Handy–Bessis bounds for the potential −3/r + r inside a hard wall at r = 2 (five dimensions, ℓ = 0)

A particle in five dimensions has H = p² + V(r) inside a hard wall at r = 2, with V = −3/r + r and ħ = 2m = 1. Its angular momentum is ℓ = 0. Bound the lowest level of this sector, E₀.

Bounds, including derived ones, are rounded outwards (lower ones down, upper ones up). Widths come from the printed numbers.

The reduced radial function u obeys −u″ + Uu = Eu, with U = 2r⁻² − 3r⁻¹ + r, and vanishes at the origin like r². The lowest state has no node, so μₜ = ∫rᵗ Gu dr, with G = r², are the moments of a positive measure. For a test function Gh, (H − E)Gh = GR with
  R = −h″ − 4r⁻¹h′ + (r − 3r⁻¹ − E)h.
At E = E₀, ∫GRu dr = −σh(2), where σ = r² |u′| at r = 2. Taking h = rᵗ gives
  μₜ₊₁ − Eμₜ − 3μₜ₋₁ − t(t + 3)μₜ₋₂ + σ·2ᵗ = 0
With μ₀ = 1, in terms of E, μ₁ and μ₋₁,
  σ = E − μ₁ + 3μ₋₁
  μ₂ = 3 − 2E + 2μ₁ + Eμ₁ − 2μ₋₁
  μ₃ = 10 − E − 2E² + 7μ₁ + 2Eμ₁ + E²μ₁ − 12μ₋₁ − 2Eμ₋₁
  μ₄ = 9 − 4E − E² − 2E³ + 32μ₁ + 10Eμ₁ + 2E²μ₁ + E³μ₁ − 30μ₋₁ − 12Eμ₋₁ − 2E²μ₋₁

Their Hankel matrix must be positive, also when weighted by 2r⁻¹ − 1. For instance,
  μ₂ − μ₁² = 3 − 2E + 2μ₁ + Eμ₁ − 2μ₋₁ − μ₁² ≥ 0
  μ₁μ₃ − μ₂² = −9 + 12E − 4E² − 2μ₁ + Eμ₁ + 2E²μ₁ + 12μ₋₁ − 8Eμ₋₁ + 3μ₁² − 2Eμ₁² − 4μ₁μ₋₁ + 2Eμ₁μ₋₁ − 4μ₋₁² ≥ 0
Where that fails, some h has R > 0 and is not negative at a wall, which the integral above forbids at E₀. At E = 3.1,
  h = −r³ + 9r² − 27.1r + 26.22
  h′ = −3r² + 18r − 27.1
  h″ = −6r + 18
  R = −r⁴ + 12.1r³ − 52r² + 101.23r − 89.982 + 29.74r⁻¹
R is positive for 0 < r < 2, with minimum 0.087 at r ≈ 1.01. As h > 0 too, the local energy E + R/h exceeds E, and E₀ > 3.1 (Barta).
At E = 4,
  h = −r³ − r² + 19r − 25.97
  h′ = −3r² − 2r + 19
  h″ = −6r − 2
  R = −r⁴ + 3r³ + 26r² − 80.97r + 56.88 + 1.91r⁻¹
R is positive for 0 < r < 2, with minimum 0.18 at r ≈ 1.45. Here h(2) = 0.03, and h changes sign just inside the wall. Kept only where h < 0, so that hR < 0, the test function is a trial state of energy below E, so E₀ < 4.
At E = 3.276,
  h = −r⁵ + 9r⁴ − 27.4r³ + 14.4r² + 76.94r − 104.274
  h′ = −5r⁴ + 36r³ − 82.2r² + 28.8r + 76.94
  h″ = −20r³ + 108r² − 164.4r + 28.8
  R = −r⁶ + 12.276r⁵ − 53.884r⁴ + 117.1624r³ − 140.0344r² + 93.67056r − 33.218376 + 5.062r⁻¹
R is positive for 0 < r < 2, with minimum 0.030 at r ≈ 1.07. Here h(2) = 0.006, and h changes sign just inside the wall, so E₀ < 3.276.
The table has the best bounds found as more moments are used, each with an exactly checked h. Diagonalization guides the search for E. The interval's width is relative to the first excitation energy in this sector, E₁ − E₀ ≈ 9.13.

moments up to | matrix size | E₀ | width | seconds
r² | 2 | none | — | 0.02
r⁴ | 3 | [3.14, 3.9] | 0.083 | 0.03
r⁶ | 4 | [3.2682, 3.2722] | 4.4×10⁻⁴ | 0.03
r⁸ | 5 | [3.27059, 3.27100] | 4.5×10⁻⁵ | 0.03
r¹⁰ | 6 | [3.2708152, 3.2708219] | 7.3×10⁻⁷ | 0.04
r¹² | 7 | [3.27081789, 3.27081793] | 4.4×10⁻⁹ | 0.05

With moments up to r⁴: without the matrix weighted by 2r⁻¹ − 1, only E₀ ≥ −3.3 is found.

E₀ is concave in the coefficient of r⁻¹ in V, with slope ⟨r⁻¹⟩. The same method gives E₀ ≥ 2.5433421 at −3.7 and E₀ ≥ 3.9819369 at −2.3. The chords to E₀ ≤ 3.27081793 at −3 put ⟨r⁻¹⟩ in [1.015, 1.040], and diagonalization gives 1.027.

Let E* be the lowest level for ℓ = 1. With test functions r³ h, and now μₜ = ∫rᵗ r³ u dr and σ = r³ |u′| at r = 2,
  R = −h″ − 6r⁻¹h′ + (r − 3r⁻¹ − E)h
  μₜ₊₁ − Eμₜ − 3μₜ₋₁ − t(t + 5)μₜ₋₂ + σ·2ᵗ = 0
  σ = E − μ₁ + 3μ₋₁
  μ₂ = 3 − 2E + 2μ₁ + Eμ₁
  μ₃ = 14 − E − 2E² + 7μ₁ + 2Eμ₁ + E²μ₁ − 12μ₋₁
At E = 6.7,
  h = −r³ + 10r² − 30.8r + 29.62
  h′ = −3r² + 20r − 30.8
  h″ = −6r + 20
  R = −r⁴ + 16.7r³ − 94.8r² + 229.98r − 246.054 + 95.94r⁻¹
R is positive for 0 < r < 2, with minimum 0.12 at r ≈ 1.16. Also h > 0, so E* > 6.7.
At E = 7.08,
  h = −r⁵ + 10.2r⁴ − 36.95r³ + 46.2r² + 19.33r − 59.0598
  h′ = −5r⁴ + 40.8r³ − 110.85r² + 92.4r + 19.33
  h″ = −20r³ + 122.4r² − 221.7r + 92.4
  R = −r⁶ + 17.28r⁵ − 106.166r⁴ + 327.206r³ − 564.116r² + 552.2838r − 286.646616 + 61.1994r⁻¹
R is positive for 0 < r < 2, with minimum 0.0015 at r ≈ 1.53. Here h(2) = 0.0002, and h changes sign just inside the wall, so E* < 7.08.
Moments up to r¹² put E* in [7.07516601, 7.07516617], and E* − E₀ in [3.80434808, 3.80434828].